Delsarte–Yudin and Cohn–Woo three-point bounds for 56 particles on the sphere S⁷ with the long-range repulsion −r

N = 56 classical particles lie on the unit sphere in ℝ⁸, and r is the chord between two. The energy E sums −r over all 1540 pairs, and E₀ is its minimum.

Bounds are rounded outwards (lower ones down, upper ones up). The percentages that pairs and triples leave or close come from the printed bounds, and shares of the slack are rounded so that they add up.

With t = x·y = 1 − r²/2, a pair has f(t) = −(2 − 2t)^(1/2). The zonal polynomials of S⁷ are P₁ = t, P₂ = (8t² − 1)/7, P₃ = (10t³ − 3t)/7, P₄ = (40t⁴ − 20t² + 1)/21, P₅ = (56t⁵ − 40t³ + 5t)/21, … By the addition theorem, each structure factor S_k = 1 + (1/28) Σ_pairs P_k(t) is a sum of squares. For h = Σ c_k P_k,
E = 1568 c₀ − 28 h(1) + Σ_pairs (f − h) + 28 Σ_(k≥1) c_k S_k,
so E₀ ≥ 1568 c₀ − 28 h(1) if h ≤ f and c₁, c₂, … ≥ 0.

Where should h touch f? The uniform moments are ⟨t^j⟩ = 0, 1/8, 0, 3/80, 0, … If S₁ to S_m vanished, a particle's 55 partners would have Σ t^j = 56⟨t^j⟩ − 1 = −1, 6, −1, 11/10, −1, … up to j = m. Rule m, the Gauss or Radau quadrature for these sums, puts w partners at each root t of a polynomial. As f's derivatives are nonnegative, its Hermite interpolant there is an h ≤ f. Each has c_k ≥ 0, and proves E₀ ≥ 28 Σ w f. The last column is the rule's own 1 + Σ w P_(m+1)(t), which no real configuration can make negative. All entries are calculated from the unrounded t and w.
m | polynomial | t (w) | f(t) | lower bound | S_(m+1)
1 | 55t + 1 | −0.018 (55) | −1.427 | −2197.6 | −6.8
2 | (t + 1)(54t − 5) | −1 (5.58), 0.093 (49.42) | −2.000, −1.347 | −2176.55 | −6.5
3 | 47t² + 7t − 5 | −0.409 (22.87), 0.260 (32.13) | −1.679, −1.216 | −2169.413 | −0.60
4 | (t + 1)(50t² + 4t − 5) | −1 (0.51), −0.359 (24.59), 0.279 (29.9) | −2.000, −1.648, −1.201 | −2169.139 | 1.0
At m = 5, 30t³ + 70t² + 5t − 7 has a root outside (−1, 1). Rule 4 has S₆ = 2.7, S₇ = 0.091, S₈ = 0.87, S₉ = 0.68, S₁₀ = 1.7, and nothing negative up to k = 18, so by duality those degrees add nothing.

For an explicit h of degree 4, round the nodes to −1, −0.4, −0.4, 0.3, 0.3 (doubled where h is tangent). Calculated unrounded and shown to 6 decimals, f's divided differences are
order 0: −2, −1.67332, −1.67332, −1.183216, −1.183216
order 1: 0.544467, 0.597614, 0.700149, 0.845154
order 2: 0.08858, 0.146478, 0.207151
order 3: 0.044537, 0.086676
order 4: 0.032414
h = −2 + 0.544467(t + 1) + 0.08858(t + 1)(t + 0.4) + 0.044537(t + 1)(t + 0.4)² + 0.032414(t + 1)(t + 0.4)²(t − 0.3)
= −1.414532 + 0.707084t + 0.18236t² + 0.093159t³ + 0.032414t⁴
= −1.390521 + 0.735032 P₁ + 0.173747 P₂ + 0.065211 P₃ + 0.017018 P₄.
Here f − h = (t + 1)(t + 0.4)²(t − 0.3)² f⁽⁵⁾(ξ)/120 ≥ 0, h(1) = −0.39951 and E₀ ≥ −2169.16.

Could real particles follow rule 4? Call its shells A, B, C. The polynomials ℓ_a = Σ ℓ_ak P_k that are 1 on shell a and 0 on the others are 0.0305 + 0.0976 P₁ + 1.0671 P₂, 0.3761 − 1.7643 P₁ − 2.1404 P₂, 0.5934 + 1.6668 P₁ + 1.0734 P₂. Sums of their products would be uniform averages, so a pair in shell c, at t, would carry 56 Σ ℓ_ak ℓ_bk P_k(t)/n_k − ℓ_a(1)δ_bc − ℓ_b(1)δ_ac triangles with the other sides a and b, where n_k = 1, 8, 35 counts harmonics. The table uses the unrounded t and ℓ, and takes each triangle on one of its sides.
ab on c | Gram determinant | count
AA on A | −4 | −0.583
AB on A | −1.846 | 1.721
AC on A | −0.52 | −1.626
BB on A | −0.515 | −6.539
BC on A | −0.006 | 29.408
CC on A | −0.311 | 2.116
BB on B | 0.522 | 7.192
BC on B | 0.737 | 16.534
CC on B | 0.66 | 12.751
CC on C | 0.81 | 18.374
The count is negative for AA on A, AC on A and BB on A. The count is positive, although a negative determinant forbids the triangle, for AB on A, BC on A and CC on A.

For three distinct particles x, y, z let u = x·y, v = x·z, p = y·z − uv and q = (1 − u²)(1 − v²). The zonal polynomials of the azimuths about x become Q₀ = 1, Q₁ = p, Q₂ = (7p² − q)/6, Q₃ = (3p³ − pq)/2, Q₄ = (33p⁴ − 18p²q + q²)/16, Q₅ = (143p⁵ − 110p³q + 15pq²)/48, … Averaged over triples, M_k[i, j] = 54⟨u^i v^j Q_k⟩ + ⟨u^(i+j) (1 − u²)^k⟩ is positive semidefinite, by the same addition theorem, and the Gram determinant requires q ≥ p². A semidefinite program adds this up to total degree D, and interval arithmetic verifies its bound.
D | moments | nearest shells t (w) with w > 0.06, uncertified | lower bound | seconds
8 | 40 | −1 (0.1), −0.87 (0.8), −0.35 (24.4), 0.28 (29.3), 0.41 (0.3) | −2169.112 | 0.1
10 | 66 | …, −0.8 (0.9), −0.35 (22.7), −0.14 (2.2), 0.28 (29), 0.53 (0.1) | −2169.0892 | 0.6
12 | 101 | …, −0.79 (0.3), −0.55 (4.1), −0.31 (21.1), 0.12 (2.2), 0.29 (27.2) | −2169.0777 | 4.7
14 | 146 | …, −0.58 (3.2), −0.33 (20.2), −0.11 (2.1), 0.17 (4), 0.3 (25.1) | −2169.0701 | 7.0
16 | 203 | …, −0.42 (3.6), −0.3 (18.4), 0.13 (1.8), 0.24 (9.1), 0.31 (18.5) | −2169.0688 | 20

The best of 1000 numerical descents has, numerically, 2 kinds of site (40 + 16). Its pairs lie at t = −0.650 (×60), −3/5 (×40), −0.525 (×40), −0.391 (×120), −0.308 (×320), −0.175 (×120), 0.049 (×20), 0.175 (×240), 1/5 (×80), 0.301 (×60), 0.308 (×320), 0.391 (×120), where f = −1.817, −1.789, −1.746, −1.668, −1.618, −1.533, −1.379, −1.285, −1.265, −1.183, −1.176, −1.104 (at the unrounded t). Its verified energy gives −2169.0688 ≤ E₀ ≤ −2168.9913. Random positions average −2139.56, so the correlation energy (the amount that the upper bound saves) is 29.43. Pairs alone leave 0.50% of the correlation energy. Triples close 18.3% of that at D = 8, 33.7% at D = 10, 41.5% at D = 12, 46.6% at D = 14 and 47.5% at D = 16, leaving 0.26%.

At D = 10 the gain over pairs (uncertified) falls to 91% without M₀, 14% without M₁, 32% without M₂ and 27% without M₃. It stays above 95% without any one of q ≥ p², M₄ and M₅. At D = 16, S₁ to S₆ are 0, 0, 0, 0.038, 1.2, 2.2 in the relaxed optimum (where 0 means under 10⁻⁴) and 0, 2.7×10⁻⁶, 0, 0.033, 1.6, 1.6 in the trial. On the trial, the certificate's slack comes from penalized triangles (42%), M₃ (26%), M₄ (16%), M₂ (14%) and smaller terms (2%). No pair's slack can exceed the gap, so interval bounds on it show that a ground state has every r ≥ 0.06.